Bounds on the electron separation of Fe²⁴⁺ in its 1¹S state

Fe²⁴⁺ has H = −½∇₁² − ½∇₂² − 26/r₁ − 26/r₂ + 1/r₁₂, in atomic units, in the continuum, with a fixed nucleus. ψ is its lowest ¹S state, 1¹S. Enclose ⟨r₁₂⟩ and ⟨r₁₂²⟩, using Hylleraas trial functions φ: exponentials times polynomials in r₁, r₂ and r₁₂, integrated in interval arithmetic. Bounds are rounded outwards. Widths are taken from the printed bounds; other table entries, intermediate steps and diagnostics use unrounded values.

Temple's L is rounded down. The table's values of τ are rounded up.

Dropping the repulsion lowers every level, so the second ¹S level of Fe²⁴⁺ is above the bare 1s2s energy, β = −338(1 + 1/4) = −845/2 = −422.5. The 252-term function has the energy U = −659.907333202 and variance 0.002142, so Temple gives L = U − 0.002142/237.4 ≈ −659.90734223.

φ = exp(−ζ(r₁ + r₂)), with ζ = 411/16, has E = −ζ² ≈ −659.847656, so by Eckart its angle to the 1¹S state has tan θ ≤ τ = √((E − L)/(β − E)) = √(0.059686/237.35) ≈ 0.01586. Expanding ⟨ψ|A|φ⟩ about either state shows that their means differ by at most τ(Δ + Δ_ψ), with Δ and Δ_ψ the standard deviations of A in φ and ψ. For A ≥ 0, Cauchy–Schwarz also gives Weinhold's ⟨A⟩ ≥ (a − τΔ)²/(a(1 + τ²)). The gap limits Δ_ψ: Aψ holds the excitation energy ½⟨|∇A|²⟩, so Δ_ψ² ≤ ⟨|∇A|²⟩/(2(β − U)).

For A = r₁₂, φ has the mean a = 35/(16ζ) ≈ 0.08516 and mean square 6/ζ² ≈ 0.009093, so Δ = 0.04291. Here |∇A|² = 2, so Δ_ψ² ≤ 1/237.4, and ⟨A⟩ ≤ 0.08516 + 0.01586×(0.04291 + 0.0649) ≈ 0.08687. From below, ⟨A⟩ ≥ (0.08516 − 0.01586×0.04291)²/(0.08516×1.0003) ≈ 0.0837.

For A = r₁₂², φ has the mean a = 6/ζ² ≈ 0.009093 and mean square 75/ζ⁴ ≈ 0.0001723, so Δ = 0.009464. Here |∇A|² = 8A, so Δ_ψ² ≤ 0.01685X for the unknown X = ⟨A⟩. Then X ≤ 0.009243 + 0.002058√X, and X ≤ 0.009444. From below, ⟨A⟩ ≥ (0.009093 − 0.01586×0.009464)²/(0.009093×1.0003) ≈ 0.00879.

Each row takes the same L, and all terms up to a total degree, with the exponents (26, 26) from degree 1 and (31, 31) from degree 6. The coefficients minimize E, but at degree 1 they are then rounded to two digits:
degree | terms | seconds | E − L | τ | ⟨r₁₂⟩ in φ | in ψ | ⟨r₁₂²⟩ in φ | in ψ
0 | 1 | 0.52 (mostly shared set-up) | 0.0597 | 0.0159 | 0.08516 | [0.0837, 0.0869] | 0.009093 | [0.00879, 0.00945]
1 | 3 | 0.068 | 0.0114 | 0.00694 | 0.08558 | [0.0849, 0.0864] | 0.009179 | [0.00904, 0.00934]
2 | 7 | 0.080 | 0.000939 | 0.00199 | 0.08568 | [0.08551, 0.08590] | 0.009199 | [0.009161, 0.009243]
3 | 13 | 0.12 | 0.000210 | 0.000942 | 0.08568 | [0.08560, 0.08579] | 0.009199 | [0.009180, 0.009220]
4 | 22 | 0.21 | 6.30×10⁻⁵ | 0.000516 | 0.085682 | [0.08563, 0.08574] | 0.0091988 | [0.009189, 0.009211]
6 | 50 | 1.1 | 1.06×10⁻⁵ | 0.000212 | 0.085682 | [0.085664, 0.085706] | 0.0091988 | [0.0091947, 0.0092035]
8 | 95 | 2.4 | 9.30×10⁻⁶ | 0.000198 | 0.085682 | [0.085665, 0.085704] | 0.0091988 | [0.0091950, 0.0092032]
12 | 252 | 15 | 9.02×10⁻⁶ | 0.000195 | 0.085682 | [0.085665, 0.085704] | 0.0091988 | [0.0091951, 0.0092032]

The last intervals are 0.046% and 0.088% of their middles wide. From degree 6 on, most of E − L is Temple's own gap U − L, so that only a better L would help much. The largest function's spreads are 0.0431 and 0.00956, against the bounds on Δ_ψ of 0.0650 and 0.0125. What follows uses the last row. So r₁₂ has a standard deviation in [0.04301, 0.04319]. Jensen's inequality then gives ⟨1/r₁₂⟩ ≥ 1/0.085704 ≈ 11.6, against the largest function's 15.94.